Sharing out the kinetic energy in Li₃He₂H₂¹⁴⁺ as a piece of the square lattice

Nuclei 1–7, of charges 2, 3, 1, 3, 3, 1, 2, are fixed in the xy plane at (0,1), (1,0), (1,1), (2,1), (3,0), (3,1) and (4,1), in units of 0.6. An electron in ℝ³, at distances r₁, …, r₇ from them, has H = −½Δ − 2/r₁ − 3/r₂ − 1/r₃ − 3/r₄ − 3/r₅ − 1/r₆ − 2/r₇ in atomic units. How well do fragments of fewer than 7 nuclei bound its ground energy E from below?

Bounds are rounded outwards (lower ones down, upper ones up). Gaps, and the percentages of them closed, come from the printed bounds.

The point group C₂v makes the sites within {1,7}, {2,5} and {3,6} equivalent. The distances are
site | to 1 | to 2 | to 3 | to 4 | to 5 | to 6 | to 7
1 | 0 | 0.849 | 0.6 | 1.2 | 1.90 | 1.8 | 2.4
2 | 0.849 | 0 | 0.6 | 0.849 | 1.2 | 1.34 | 1.90
3 | 0.6 | 0.6 | 0 | 0.6 | 1.34 | 1.2 | 1.8
4 | 1.2 | 0.849 | 0.6 | 0 | 0.849 | 0.6 | 1.2

If H is an average of Hamiltonians with charges on fewer sites, E is at least the average of their ground energies, since H's ground state is a trial state for each of these fragments. If each fragment's weight is shared among its images under C₂v, it's enough to match the total charges 4 on {1,7}, 6 on {2,5}, 2 on {3,6} and 3 on {4}. Single atoms do best with charge 15 each and the weights 4/15, 2/5, 2/15 and 1/5, which gives E ≥ −112.5. For more sites, a search with linear programs picks weights, and charges in steps of 1. Beyond pairs it skips some sets of sites, favouring the most spread out. Pairs are certified in spheroidal coordinates, larger fragments by Birman–Schwinger.

With nearest-neighbour pairs:
−½Δ − 13/r₁ − 2/r₃ (sites 0.6 apart) ≥ −87.84, weight 4/13
−½Δ − 13/r₂ − 2/r₃ (sites 0.6 apart) ≥ −87.84, weight 6/13
−½Δ − 2/r₃ − 13/r₄ (sites 0.6 apart) ≥ −87.84, weight 3/13
The charges add up: (4/13)(13) = 4 on {1,7}; (6/13)(13) = 6 on {2,5}; (4/13)(2) + (6/13)(2) + (3/13)(2) = 2 on {3,6}; (3/13)(13) = 3 on {4}. So E ≥ −(4/13)(87.84) − (6/13)(87.84) − (3/13)(87.84) ≥ −87.84.

With all pairs:
−½Δ − 8/r₁ − 8/r₄ (sites 1.2 apart) ≥ −38.72, weight 3/8
−½Δ − 7/r₁ − 7/r₅ (sites 1.90 apart) ≥ −28.20, weight 1/7
−½Δ − 7/r₂ − 7/r₅ (sites 1.2 apart) ≥ −30.43, weight 1/14
−½Δ − 8/r₂ − 8/r₅ ≥ −38.72, weight 1/8
−½Δ − 7/r₂ − 7/r₆ (sites 1.34 apart) ≥ −29.77, weight 2/7
The charges add up: (3/8)(8) + (1/7)(7) = 4 on {1,7}; (1/7)(7) + (1/14)(14) + (1/8)(16) + (2/7)(7) = 6 on {2,5}; (2/7)(7) = 2 on {3,6}; (3/8)(8) = 3 on {4}. So E ≥ −(3/8)(38.72) − (1/7)(28.20) − (1/14)(30.43) − (1/8)(38.72) − (2/7)(29.77) ≥ −34.07.

With triples:
−½Δ − 5/r₁ − 5/r₂ − 5/r₆ (sites 0.849, 1.8, 1.34 apart) ≥ −22.89, weight 2/5
−½Δ − 5/r₁ − 5/r₄ − 5/r₇ (sites 1.2, 2.4, 1.2 apart) ≥ −20.95, weight 1/5
−½Δ − 5/r₂ − 5/r₄ − 5/r₅ (sites 0.849, 1.2, 0.849 apart) ≥ −25.20, weight 2/5
The charges add up: (2/5)(5) + (1/5)(10) = 4 on {1,7}; (2/5)(5) + (2/5)(10) = 6 on {2,5}; (2/5)(5) = 2 on {3,6}; (1/5)(5) + (2/5)(5) = 3 on {4}. So E ≥ −(2/5)(22.89) − (1/5)(20.95) − (2/5)(25.20) ≥ −23.43.

With quadruples:
−½Δ − 4/r₁ − 3/r₂ − 4/r₄ − 4/r₅ (sites 0.849, 1.2, 1.90, 0.849, 1.2, 0.849 apart) ≥ −20.37, weight 27/52
−½Δ − 4/r₁ − 3/r₂ − 4/r₄ − 4/r₇ (sites 0.849, 1.2, 2.4, 0.849, 1.90, 1.2 apart) ≥ −18.79, weight 9/52
−½Δ − 3/r₁ − 2/r₃ − 3/r₄ − 4/r₇ (sites 0.6, 1.2, 2.4, 0.6, 1.8, 1.2 apart) ≥ −14.30, weight 1/13
−½Δ − 4/r₂ − 4/r₃ − 4/r₅ − 4/r₆ (sites 0.6, 1.2, 1.34, 1.34, 1.2, 0.6 apart) ≥ −23.11, weight 3/13
The charges add up: (27/52)(4) + (9/52)(8) + (1/13)(7) = 4 on {1,7}; (27/52)(7) + (9/52)(3) + (3/13)(8) = 6 on {2,5}; (1/13)(2) + (3/13)(8) = 2 on {3,6}; (27/52)(4) + (9/52)(4) + (1/13)(3) = 3 on {4}. So E ≥ −(27/52)(20.37) − (9/52)(18.79) − (1/13)(14.30) − (3/13)(23.11) ≥ −20.27.

All 7 nuclei together, with 12 Sturmian shells each, give −18.905 ≤ E ≤ −18.847 in 2.2 s. Gaps are measured from −18.847.
fragments | site sets tried | lower | gap/(−E) | previous gap closed | added time
atoms | 4 | −112.5 | 497% | – | –
nearest-neighbour pairs | 3 | −87.84 | 366% | 26% | 0.4 s
all pairs | 12 | −34.07 | 81% | 78% | 0.5 s
triples | 13 | −23.43 | 24% | 70% | 12 s
quadruples | 9 | −20.27 | 7.6% | 69% | 20 s

By weight, the chosen pairs are 1.34 apart, against 1.16 over all 21 pairs. Searching again without one pair and its equivalents takes −34.07 to −34.48 for {1,4}, −34.26 for {2,6}, −34.18 for {2,5} and −34.18 for {1,5}. The pair bound lets each fragment choose its own state, with these uncertified moments:
state | ⟨−½Δ⟩ | ⟨1/r⟩ at 1,7 | ⟨1/r⟩ at 2,5 | ⟨1/r⟩ at 3,6 | ⟨1/r⟩ at 4
{1,4}, charges 8, 8 | 31.7 | 4.40 | – | – | 4.40
{1,5}, charges 7, 7 | 24.5 | 3.76 | 3.76 | – | –
{2,5}, charges 7, 7 | 24.0 | – | 3.89 | – | –
{2,5}, charges 8, 8 | 31.7 | – | 4.40 | – | –
{2,6}, charges 7, 7 | 24.2 | – | 3.86 | 3.86 | –
all 7 | 4.9 | 0.868 | 1.52 | 1.59 | 2.66
On average they pay 28.0 of kinetic energy for 62.1 of attraction, where the real state pays 4.9 for 23.7.

The nuclei repel by at least 95.04, so the −87.84 from nearest-neighbour pairs, unlike the atoms' bound, puts this geometry above −4.5, the energy of Li²⁺ and 6 distant bare nuclei.